NO¹⁴⁺ at a bond length of 0.4, 4pπ state: a lower bound for an excited state, by cutting at its nodes

An electron moves around two fixed nuclei on the z axis: A, of charge 8, at z = −0.2, and B, of charge 7, at z = 0.2. Its distances are a from A and b from B. In atomic units, without the constant Coulomb energy between A and B,
  H = −∇²/2 + V, with V = −8/a − 7/b.
Use the prolate spheroidal coordinates λ = 5(a + b)/2 and μ = 5(a − b)/2, and let p = λ² − μ², so that λ ≥ 1, −1 ≤ μ ≤ 1 and V = 5μ/p − 75λ/p. The eigenfunctions with angular momentum 1 about the axis can be taken to be (x + iy) times a function of λ times a function of μ. E is the energy of the one with two nodes in λ and no nodes in μ, named here by its united-atom limit. Numerically, E ≈ −6.19546 (computed). The task is to prove E ≥ −6.21 without a basis set.

With the factor x + iy taken out, 0.08p(H + 6.21) acts as the sum of
  L = −(λ² − 1)∂²/∂λ² − 4λ∂/∂λ + 0.4968λ² − 6λ and
  M = −(1 − μ²)∂²/∂μ² + 4μ∂/∂μ + 0.4μ − 0.4968μ².
Let F be L's eigenvalue with two nodes, and G be M's with no nodes. If −6.21 is replaced by a higher energy, F + G falls, because p > 0, and it vanishes at E. So the claim is that F + G ≥ 0. Numerically F ≈ 0.1380 and G ≈ −0.1089, so the two lower bounds can afford to lose 0.0291 between them.

To bound an eigenvalue with n nodes, cut the range at any n points. Vanishing there is n conditions, so by the min–max principle the eigenvalue is at least the lowest of the pieces' own lowest eigenvalues, for functions that vanish at the cuts. Nothing is lost if the cuts are at the true nodes. By Barta's inequality, a piece's lowest eigenvalue is at least the infimum of w = Lφ/φ, or Mφ/φ, for any smooth φ that is positive inside it. Take φ to be exp(−S) times a factor that vanishes at the cuts, with separate coefficients in S on each piece. Each round works on one variable, and first tries moving its cuts, if any are free to move. If there are none, or that wins back too little of the loss, it adds a term instead. The terms to try are drawn at random from a short list. They are judged by the total over the pieces, since moving the cuts can share out a gain. Optimized values are only computed. The losses come from the printed numbers, as does the final percentage, which is rounded up.

A hydrogen-like 4p orbital with this energy has its radial nodes at r ≈ 0.392 and 1.03. At that distance from the axis in the midplane, λ = √(1 + 25r²), so first cut at λ = 2.2 and 5.2. With only λ in S, some piece has no bound (computed), so include ln(λ) too.
On 1 ≤ λ ≤ 2.2, with φ = (2.2 − λ) exp(−αλ − β ln(λ)),
  w = −β(λ² − 1)/λ² + 4β + (4α − 6)λ + 0.4968λ² − 2β(λ² − 1)/(λ(2.2 − λ)) − 2α(λ² − 1)/(2.2 − λ) + 4λ/(2.2 − λ) − (β/λ + α)²(λ² − 1).
The best choice is α ≈ 1.13 and β ≈ −0.113, for which inf w ≈ 1.9.
On 2.2 ≤ λ ≤ 5.2, with φ = (5.2 − λ)(λ − 2.2) exp(−αλ − β ln(λ)),
  w = −β(λ² − 1)/λ² + 4β + (4α − 6)λ + 0.4968λ² + 2β(7.4 − 2λ)(λ² − 1)/(λ(5.2 − λ)(λ − 2.2)) − (2 + 29.6λ − 10λ²)/((5.2 − λ)(λ − 2.2)) + 2α(7.4 − 2λ)(λ² − 1)/((5.2 − λ)(λ − 2.2)) − (β/λ + α)²(λ² − 1).
The best choice is α ≈ 0.616 and β ≈ 0.434, for which inf w ≈ −0.5.
On λ ≥ 5.2, with φ = (λ − 5.2) exp(−αλ − β ln(λ)),
  w = −β(λ² − 1)/λ² + 4β + (4α − 6)λ + 0.4968λ² + 2β(λ² − 1)/(λ(λ − 5.2)) + 2α(λ² − 1)/(λ − 5.2) − 4λ/(λ − 5.2) − (β/λ + α)²(λ² − 1).
The best choice is α ≈ 0.704 and β ≈ −1.39, for which inf w ≈ −3.1.

μ needs no cut.
On −1 ≤ μ ≤ 1, with φ = exp(−αμ),
  w = −α²(1 − μ²) + (0.4 − 4α)μ − 0.4968μ².
The best choice is α ≈ 0.100, for which inf w ≈ −0.50.

Round 1. The bounds lose 3.2 on F and 0.39 on G, so work on F. The lowest piece is λ ≥ 5.2. A piece's level rises as it shrinks, so adjust the cuts numerically, towards equal bounds. Rounded, the new cuts are at λ = 2.564 and 5.857, and inf w on the pieces is −0.036, −0.036 and −0.035.

Round 2. The bounds lose 0.17 on F and 0.39 on G, so work on G. The best S is about 0.1μ, for which w is −0.40, −0.13, −0.01, −0.09 and −0.32 at μ = −0.9, −0.5, 0, 0.4 and 0.8. Try another term in S:
  term | inf w
  1/(2 − μ) | −0.1873
  μ² | −0.1116
  ln(2 + μ) | −0.1670
  μ⁶ | −0.2813
  ln(1 + μ²) | −0.1725
Keep μ², so that S = αμ + βμ².

Round 3. The bounds lose 0.17 on F and 0.0027 on G, so work on F. An attempt to move the cuts gains little. The piece whose bound is furthest below its own computed level is λ ≥ 5.857, where the best S is about 0.7048λ − 1.64 ln(λ), for which w is 16.75, 0.65, 0.20, 3.24 and 10.24 at λ = 6.1, 7.4, 10.1, 16.8 and 30. Try another term in S:
  term | inf w on each piece
  λ³ | 0.020, −0.032, −0.035
  1/λ | 0.011, −0.028, 0.541
  ln(1 + λ) | 0.014, −0.029, 0.535
  λ² | 0.020, −0.031, −0.035
On the unbounded piece, λ² or λ³ would send w to −∞, so neither is ever used there, and the last entry in such a row is just the old bound.
Keep 1/λ, which has the highest total, so that S = αλ + β ln(λ) + γ/λ.

Round 4. The bounds lose 0.17 on F and 0.0027 on G, so work on F. The lowest piece is 2.564 ≤ λ ≤ 5.857. A piece's level rises as it shrinks, so adjust the cuts numerically, towards equal bounds. Rounded, the new cuts are at λ = 2.5382 and 5.7835, and inf w on the pieces is 0.1256, 0.1261 and 0.1258.

The bounds are now about 0.1256 and −0.1116, whose sum is safely positive. So it is enough to prove F ≥ 0.12 and G ≥ −0.12. On each piece, try subsets of the terms, and keep the fewest that leave room for rounding. Round their coefficients one at a time, optimizing the rest again. With these rounded coefficients, each piece's inequality is one for a polynomial on an interval, and is proved by Bernstein subdivision:
  1 ≤ λ ≤ 2.5382: φ = (2.5382 − λ) exp(−S) with S = 1.11λ − 0.64 ln(λ) − 0.3/λ gives w ≥ 0.12
  2.5382 ≤ λ ≤ 5.7835: φ = (5.7835 − λ)(λ − 2.5382) exp(−S) with S = 0.7025λ − 0.237 ln(λ) − 0.1/λ gives w ≥ 0.12
  λ ≥ 5.7835: φ = (λ − 5.7835) exp(−S) with S = 0.6765λ − 0.6 ln(λ) + 7/λ gives w ≥ 0.12
  −1 ≤ μ ≤ 1: φ = exp(−S) with S = 0.1μ − 0.05μ² gives w ≥ −0.12
Hence F + G ≥ 0, and E ≥ −6.21, which is within 0.24% of the computed E.